A Peierls distortion of the attractive Hubbard model on a chain with four-rings, hexagons and six sites per cell at n = 1

Spin-½ electrons move on an infinite one-dimensional lattice with sites A, B, C, D, E and F in each cell. Each cell's bonds, with the far end's cell offset in brackets, are of four types:
  α: A–C, A–F, C–E, E–F
  β: B–D
  γ: C–D, D–F, B–A(1), B–E(1)
  δ: D–B(1)
Coordination numbers are 3 for A, C, E and F, and 4 for B and D.

  H = −Σ_bonds t T_ij + Σ_sites (U/2) q_i²,

with T_ij = Σ_σ (c†_iσ c_jσ + h.c.) and q_i = n_i − 1. Here t = 1 and U = −3. There is n = 1 electron per site, and e is the ground-state energy per site. A static distortion multiplies t by 1 + u on A–C and E–F, and by 1 − u on A–F and C–E, at an elastic cost Ku² per site, with |u| ≤ 1. For which K does the minimum of Φ = e(u) + Ku² provably lie at u ≠ 0, and where?

Bounds on e, Φ and |u| are rounded outwards (lower ones down, upper ones up), and the limits on K down. Gaps come from the printed numbers.

Lower bounds come from Anderson's argument. In a symmetry-averaged state equivalent terms have equal means, so one cell of H has the same mean as any cluster operator h with the same total coefficient for each type of term. That mean is at least the lowest level of h over all particle numbers, or the sum of these if several clusters share h. The equivalent sites are A ~ C ~ E ~ F and B ~ D. At u ≠ 0 only the symmetries that keep the distortion count, so some types split. The coefficients are optimized on the sites A0 C0 D0 F0 (I) and B0 D0 A1 B1 (II), and then on B0 A1 B1 C1 D1 E1 F1 B2, there with T_ij and S_i·S_j allowed on further pairs (S_i the spin at i), in 7 s a point. Sites are named by position, so B1 is site B of cell 1. Upper bounds are from matrix-product states of bond dimension up to 56. The gap between the two is given relative to the energy 0.848 that the undistorted trial state gains over uncorrelated sites, filled at random so as to minimize just the on-site terms. At u = 0 these have energy −1.500.

At u = 0, with sites numbered from 1 as listed, the coefficients on four sites round to
  h on I = −4(T_12 + T_14)/2 − 3.93(T_23 + T_34)/2 − 0.27 q_1² − 5.76(q_2² + q_4²)/2 + 0.25 q_3².
  h on II = −T_12 − 0.07 T_13 − T_24 + 0.03 q_3² − 0.45 q_1² − 2.47 q_2² − 0.33 q_4².
With 0, 1, 2, … electrons the lowest levels are about −5.78, −8.56, −11.908, −11.912, −11.909, −11.912, −11.908, −8.56, −5.78 on I; −3.22, −3.55, −4.858, −4.897, −4.899, −4.897, −4.858, −3.55, −3.22 on II. The proved minima give e ≥ [−11.9119 − 4.8988]/6 ≥ −2.802.

At u = 0.5, the coefficients on four sites round to
  h on I = −3 T_12 − T_14 − 2.92 T_23 − 1.03 T_34 + 0.23 q_1² − 6.37 q_2² + 0.11 q_4² − 0.42 q_3².
  h on II = −T_12 − 0.05 T_13 − T_24 + 0.03 q_3² − 0.31 q_1² − 2.03 q_2² − 0.24 q_4².
The levels are about −6.45, −9.13, −12.756, −12.774, −12.774, −12.774, −12.756, −9.13, −6.45 on I; −2.55, −3.06, −4.376, −4.413, −4.408, −4.413, −4.376, −3.06, −2.55 on II. The proved minima give e ≥ [−12.7743 − 4.4126]/6 ≥ −2.865. A separate certificate, not shown, has less rounded coefficients, and its own minima over all particle numbers give −2.864.

The table's other lower bounds, including all those on 8 sites, come from separate certificates that are not shown. Unless stated otherwise, what follows uses the better lower bound in each row.
u | lower bound, 4 sites | lower bound, 8 sites | upper bound | gap
0 | −2.802 | −2.411 | −2.348 | 7.4%
0.1 | −2.804 | −2.425 | – | –
0.2 | −2.809 | −2.462 | −2.399 | 7.4%
0.3 | −2.818 | −2.510 | −2.450 | 7.1%
0.4 | −2.832 | −2.564 | −2.505 | 7.0%
0.5 | −2.864 | −2.622 | −2.564 | 6.8%
0.6 | −2.914 | −2.681 | −2.623 | 6.8%
0.8 | −3.049 | −2.804 | −2.746 | 6.8%
1 | −3.209 | −2.929 | – | –

The lattice distorts if some trial state has Φ below the lower bound at u = 0:
  u = 0.2: −2.399 is too high
  u = 0.3: (−2.411 + 2.450)/0.3² proves it for K < 0.433
  u = 0.4: (−2.411 + 2.505)/0.4² proves it for K < 0.587
  u = 0.5: (−2.411 + 2.564)/0.5² proves it for K < 0.612
  u = 0.6: (−2.411 + 2.623)/0.6² proves it for K < 0.588
  u = 0.8: (−2.411 + 2.746)/0.8² proves it for K < 0.523
So u ≠ 0 for every K < 0.612. The bound from four sites would prove nothing. If the trial energy at u = 0 were exact, the limit would be 1.275.

A symmetry reverses u, and e is concave in u since H is linear in it. So between grid points e lies above the chords of the lower bounds. At K = 0.49 the best trial state has Φ ≤ −2.623 + 0.49 × 0.6² ≤ −2.446.
range of u | slope of the chord | Φ is at least | verdict
0 to 0.1 | −0.14 | −2.421 | excluded
0.1 to 0.2 | −0.37 | −2.443 | excluded
0.2 to 0.3 | −0.48 | −2.466 | possible
0.3 to 0.4 | −0.54 | −2.486 | possible
0.4 to 0.5 | −0.58 | −2.500 | possible
0.5 to 0.6 | −0.59 | −2.505 | possible
0.6 to 0.8 | −0.615 | −2.505 | possible
0.8 to 1 | −0.625 | −2.491 | possible
Solving for the crossings, and rounding outwards, leaves 0.21 ≤ |u| ≤ 0.98.

At K = 0.34, u = 0.8 gives Φ ≤ −2.528, which leaves 0.46 ≤ |u| ≤ 1. At K = 1, u = 0.3 gives Φ ≤ −2.360, which leaves |u| ≤ 0.53. At K = 3, u = 0 gives Φ ≤ −2.348, which leaves |u| ≤ 0.2.